A rotor, row by row in Fourier space

(a) A particle on a ring has H = p² + V on 2π-periodic functions, with p = −i d/dθ and V = −6 cos θ + (1/2) cos 3θ. Enclose its lowest energy E₀.
(b) As in (a), with H = (p − 1/4)² + V.
(c) As in (a), with H = (p − 1/3)² + V.

Bounds are rounded outwards (lower ones down, upper ones up). Gaps and percentages come from the rounded numbers as printed.

(a) On e^(inθ), H has the diagonal dₙ = n², with −3 at distance 1 and 1/4 at distance 3. For weights wₙ > 0, 2|ab| ≤ ta² + b²/t with t = wₘ/wₙ on each link shows that H ≥ E if (dₙ − E)wₙ ≥ Σ|Hₙₘ|wₘ, summed over m ≠ n, in every row. Start from w = 1 and raise the weights to the least integers that work.

For E = −14/3 the weights are 2, 3, 6, 8, 6, 3, 2 at n = −3, …, 3, and by symmetry half the rows suffice:
  n = 0: (14/3)·8 = 112/3 ≥ 3(6 + 6) + (1/4)(2 + 2) = 37
  n = 1: (17/3)·6 = 34 ≥ 3(8 + 3) + (1/4)(3 + 1) = 34
  n = 2: (26/3)·3 = 26 ≥ 3(6 + 2) + (1/4)(6 + 1) = 103/4
  n = 3: (41/3)·2 = 82/3 ≥ 3(3 + 1) + (1/4)(8 + 1) = 57/4
Further out w = 1, the left side is at least 62/3 and the right at most 43/4. So E₀ ≥ −14/3 > −4.667.

For E = −9/2 the weights are 2, 5, 16, 37, 50, 37, 16, 5, 2 at n = −4, …, 4, and by symmetry half the rows suffice:
  n = 0: (9/2)·50 = 225 ≥ 3(37 + 37) + (1/4)(5 + 5) = 449/2
  n = 1: (11/2)·37 = 407/2 ≥ 3(50 + 16) + (1/4)(16 + 2) = 405/2
  n = 2: (17/2)·16 = 136 ≥ 3(37 + 5) + (1/4)(37 + 1) = 271/2
  n = 3: (27/2)·5 = 135/2 ≥ 3(16 + 2) + (1/4)(50 + 1) = 267/4
  n = 4: (41/2)·2 = 41 ≥ 3(5 + 1) + (1/4)(37 + 1) = 55/2
Further out w = 1, the left side is at least 59/2 and the right at most 53/4. So E₀ ≥ −9/2 = −4.5.

The amplitudes 1, 4, 11, 15, 11, 4, 1 from n = −3 give E₀ ≤ [9 + 64 + 121 + 121 + 64 + 9 − 6(4 + 44 + 165 + 165 + 44 + 4) + (1/2)(15 + 44 + 44 + 15)]/(1 + 16 + 121 + 225 + 121 + 16 + 1) = −703/167 < −4.209.

So −4.500 ≤ E₀ ≤ −4.209, a gap of 23% of the zero-point energy (1.28). Numerically (uncertified) E₀ ≈ −4.2204. On the same scale the lower bounds −4.667 and −4.500 miss it by 35% and 22%, and the upper by 0.89%. Weights ignore the links' signs, and so can't pass about −4.471, the numerical level with every link made negative.

(b) On e^(inθ), H has the diagonal dₙ = (n − 1/4)², with −3 at distance 1 and 1/4 at distance 3.

For E = −14/3 the weights are 3, 7, 11, 10, 5, 2 at n = −2, …, 3:
  n = −2: (467/48)·3 = 467/16 ≥ 3(1 + 7) + (1/4)(1 + 10) = 107/4
  n = −1: (299/48)·7 = 2093/48 ≥ 3(3 + 11) + (1/4)(1 + 5) = 87/2
  n = 0: (227/48)·11 = 2497/48 ≥ 3(7 + 10) + (1/4)(1 + 2) = 207/4
  n = 1: (251/48)·10 = 1255/24 ≥ 3(11 + 5) + (1/4)(3 + 1) = 49
  n = 2: (371/48)·5 = 1855/48 ≥ 3(10 + 2) + (1/4)(7 + 1) = 38
  n = 3: (587/48)·2 = 587/24 ≥ 3(5 + 1) + (1/4)(11 + 1) = 21
Further out w = 1, the left side is at least 731/48 and the right at most 15. So E₀ ≥ −14/3 > −4.667.

For E = −9/2 the weights are 2, 5, 16, 41, 64, 55, 27, 9, 3 at n = −4, …, 4:
  n = −4: (361/16)·2 = 361/8 ≥ 3(1 + 5) + (1/4)(1 + 41) = 57/2
  n = −3: (241/16)·5 = 1205/16 ≥ 3(2 + 16) + (1/4)(1 + 64) = 281/4
  n = −2: (153/16)·16 = 153 ≥ 3(5 + 41) + (1/4)(1 + 55) = 152
  n = −1: (97/16)·41 = 3977/16 ≥ 3(16 + 64) + (1/4)(2 + 27) = 989/4
  n = 0: (73/16)·64 = 292 ≥ 3(41 + 55) + (1/4)(5 + 9) = 583/2
  n = 1: (81/16)·55 = 4455/16 ≥ 3(64 + 27) + (1/4)(16 + 3) = 1111/4
  n = 2: (121/16)·27 = 3267/16 ≥ 3(55 + 9) + (1/4)(41 + 1) = 405/2
  n = 3: (193/16)·9 = 1737/16 ≥ 3(27 + 3) + (1/4)(64 + 1) = 425/4
  n = 4: (297/16)·3 = 891/16 ≥ 3(9 + 1) + (1/4)(55 + 1) = 44
Further out w = 1, the left side is at least 433/16 and the right at most 19. So E₀ ≥ −9/2 = −4.5.

The amplitudes 2, 7, 11, 9, 4, 1 from n = −2 give E₀ ≤ [81/4 + 1225/16 + 121/16 + 729/16 + 49 + 121/16 − 6(14 + 77 + 99 + 36 + 4) + (1/2)(18 + 28 + 11)]/(4 + 49 + 121 + 81 + 16 + 1) = −1145/272 < −4.209.

So −4.500 ≤ E₀ ≤ −4.209, a gap of 23% of the zero-point energy (1.28). Numerically (uncertified) E₀ ≈ −4.2204. On the same scale the lower bounds −4.667 and −4.500 miss it by 35% and 22%, and the upper by 0.89%. Weights ignore the links' signs, and so can't pass about −4.471, the numerical level with every link made negative.

(c) On e^(inθ), H has the diagonal dₙ = (n − 1/3)², with −3 at distance 1 and 1/4 at distance 3.

For E = −14/3 the weights are 3, 8, 13, 12, 7, 3 at n = −2, …, 3:
  n = −2: (91/9)·3 = 91/3 ≥ 3(1 + 8) + (1/4)(1 + 12) = 121/4
  n = −1: (58/9)·8 = 464/9 ≥ 3(3 + 13) + (1/4)(1 + 7) = 50
  n = 0: (43/9)·13 = 559/9 ≥ 3(8 + 12) + (1/4)(1 + 3) = 61
  n = 1: (46/9)·12 = 184/3 ≥ 3(13 + 7) + (1/4)(3 + 1) = 61
  n = 2: (67/9)·7 = 469/9 ≥ 3(12 + 3) + (1/4)(8 + 1) = 189/4
  n = 3: (106/9)·3 = 106/3 ≥ 3(7 + 1) + (1/4)(13 + 1) = 55/2
Further out w = 1, the left side is at least 142/9 and the right at most 31/2. So E₀ ≥ −14/3 > −4.667.

For E = −9/2 the weights are 2, 5, 17, 44, 72, 65, 33, 11, 3 at n = −4, …, 4:
  n = −4: (419/18)·2 = 419/9 ≥ 3(1 + 5) + (1/4)(1 + 44) = 117/4
  n = −3: (281/18)·5 = 1405/18 ≥ 3(2 + 17) + (1/4)(1 + 72) = 301/4
  n = −2: (179/18)·17 = 3043/18 ≥ 3(5 + 44) + (1/4)(1 + 65) = 327/2
  n = −1: (113/18)·44 = 2486/9 ≥ 3(17 + 72) + (1/4)(2 + 33) = 1103/4
  n = 0: (83/18)·72 = 332 ≥ 3(44 + 65) + (1/4)(5 + 11) = 331
  n = 1: (89/18)·65 = 5785/18 ≥ 3(72 + 33) + (1/4)(17 + 3) = 320
  n = 2: (131/18)·33 = 1441/6 ≥ 3(65 + 11) + (1/4)(44 + 1) = 957/4
  n = 3: (209/18)·11 = 2299/18 ≥ 3(33 + 3) + (1/4)(72 + 1) = 505/4
  n = 4: (323/18)·3 = 323/6 ≥ 3(11 + 1) + (1/4)(65 + 1) = 105/2
Further out w = 1, the left side is at least 473/18 and the right at most 41/2. So E₀ ≥ −9/2 = −4.5.

The amplitudes 2, 6, 10, 9, 4, 1 from n = −2 give E₀ ≤ [196/9 + 64 + 100/9 + 36 + 400/9 + 64/9 − 6(12 + 60 + 90 + 36 + 4) + (1/2)(18 + 24 + 10)]/(4 + 36 + 100 + 81 + 16 + 1) = −4507/1071 < −4.208.

So −4.500 ≤ E₀ ≤ −4.208, a gap of 23% of the zero-point energy (1.28). Numerically (uncertified) E₀ ≈ −4.2204. On the same scale the lower bounds −4.667 and −4.500 miss it by 35% and 22%, and the upper by 0.97%. Weights ignore the links' signs, and so can't pass about −4.471, the numerical level with every link made negative.